Vibrational levels v = 0 to 6 of ⁷¹Ga¹⁸O

The ²Σ⁺ state of ⁷¹Ga¹⁸O, not rotating and with electron spin ignored, is modelled in cm⁻¹ on the whole line by

H = −5.178 d²/dx² + V, V = 22440y² − 400y³ + 700y⁴ + 2200y⁵ + 2700y⁶, y = 1 − e⁻ˣ < 1.

Here x = 2.1(r − 1.721) for a bond length r in Å, and the reduced mass 14.356 u gives the kinetic coefficient K = 5.178. V was fitted to B3LYP/def2-TZVPP energies from 1.52 to 2.10 Å (rms error 1 cm⁻¹ about its unrounded minimum) and made to keep a single well outside that range; the rounded numbers define H.

Enclose the eigenvalues E₀ < … < E₆. Could a single Morse curve have these 7 levels? All claims are about this model, not about experiment.

Bounds, including derived ones and any figure marked "at least", are rounded outwards (lower ones down, upper ones up). Unless stated otherwise, widths and differences come from the printed numbers.

A lower bound on E₆ from a trial function needs one on E₇ first. The Morse curve M = 22700(y − 0.0004)² − 18 lies under V, since V − M ≈ 18 + 18.16y − 260y² − 400y³ + 700y⁴ + 2200y⁵ + 2700y⁶ is never negative for y ≤ 1 (Sturm's theorem). Its levels, 685.4096(v + ½) − 5.178(v + ½)² − 18, are lower bounds by the min–max principle: E₀ ≥ 323.4, E₁ ≥ 998.4, E₂ ≥ 1663.1, E₃ ≥ 2317.5, E₄ ≥ 2961.4, E₅ ≥ 3595.1, E₆ ≥ 4218.3 and E₇ ≥ 4831.3.

As trial functions take φ_v = exp(−(65.62 − v)x − 66.14e⁻ˣ) L_v^(131.24 − 2v)(132.28e⁻ˣ), with L a Laguerre polynomial. They are the eigenfunctions of a Morse curve close to 22651(y − 0.000302)², and their mean energies ε and variances σ² are rational. Kato's inequalities, ε − σ²/(β − ε) ≤ E_v ≤ ε + σ²/(ε − α) for E_(v−1) ≤ α < ε < β ≤ E_(v+1), pass each level's best bound so far to its neighbour. Going down, the first step is 4227.78083 − 62.999/(4831.3 − 4227.78083) for E₆. Going up from E₀ ≤ 339.6909, the first step is 1011.43672 + 7.7620/671.74582 for E₁.

v | ε | σ² | lower | upper
0 | 339.69090 | 3.789 | 339.6852 | 339.6909
1 | 1011.43672 | 7.7620 | 1011.4249 | 1011.4483
2 | 1673.39687 | 14.296 | 1673.3749 | 1673.4185
3 | 2325.79963 | 19.162 | 2325.7698 | 2325.8291
4 | 2968.86217 | 20.888 | 2968.8292 | 2968.8947
5 | 3602.79073 | 27.563 | 3602.7466 | 3602.8343
6 | 4227.78083 | 62.999 | 4227.6764 | 4227.8817

Lehmann's method uses all functions at once: if (H − λ)(H − 4831.3) is negative on a j-dimensional space, at least j levels lie between λ and 4831.3, and as at most 7 lie below that, E_(7−j) > λ. Take exp(−(59.62 + k)x − 66.14e⁻ˣ) for k = 0, …, N − 1, which span φ₀ to φ₆ at N = 7. With Ritz values from above, the widths for some of the levels, in parts per million of the fundamental (671.7 cm⁻¹), are as follows. The first row is the table above, and the others are taken before rounding. Only the first row's time includes optimizing the exponents.

functions | E₀ | E₁ | E₃ | E₄ | E₅ | E₆ | time
one each | 8.5 | 35 | 88 | 98 | 130 | 310 | 800 ms
N = 7 | <0.001 | 0.0052 | 1.3 | 8.8 | 26 | 140 | 8 ms
N = 11 | <0.001 | <0.001 | <0.001 | 0.019 | 0.22 | 33 | 10 ms
N = 15 | <0.001 | <0.001 | <0.001 | <0.001 | <0.001 | 0.0012 | 20 ms

For v = 4, ε is provably below E_v (by 0.0018), so the mean alone would have been a false upper bound. The best of these enclosures for ⁷¹Ga¹⁸O, rounded outwards, are:

v | E_v | E_v − 2E_(v−1) + E_(v−2)
0 | [339.68804, 339.68805] | –
1 | [1011.43108, 1011.43109] | –
2 | [1673.39157, 1673.39158] | [−9.78257, −9.78253]
3 | [2325.79843, 2325.79844] | [−9.55365, −9.55361]
4 | [2968.86397, 2968.86398] | [−9.34134, −9.34130]
5 | [3602.78414, 3602.78415] | [−9.14539, −9.14535]
6 | [4227.73896, 4227.73897] | [−8.96537, −8.96533]

A Morse spectrum has equal second differences, so these levels are not one. Extrapolating it from the lowest three gives 15E₂ − 24E₁ + 10E₀ for v = 6. That lies in [4223.40779, 4223.40828], and is too low by at least 4.3 cm⁻¹.

Gaps and ratios use the printed bounds unless stated. Intermediate decimals and uncertified values are each rounded from full precision.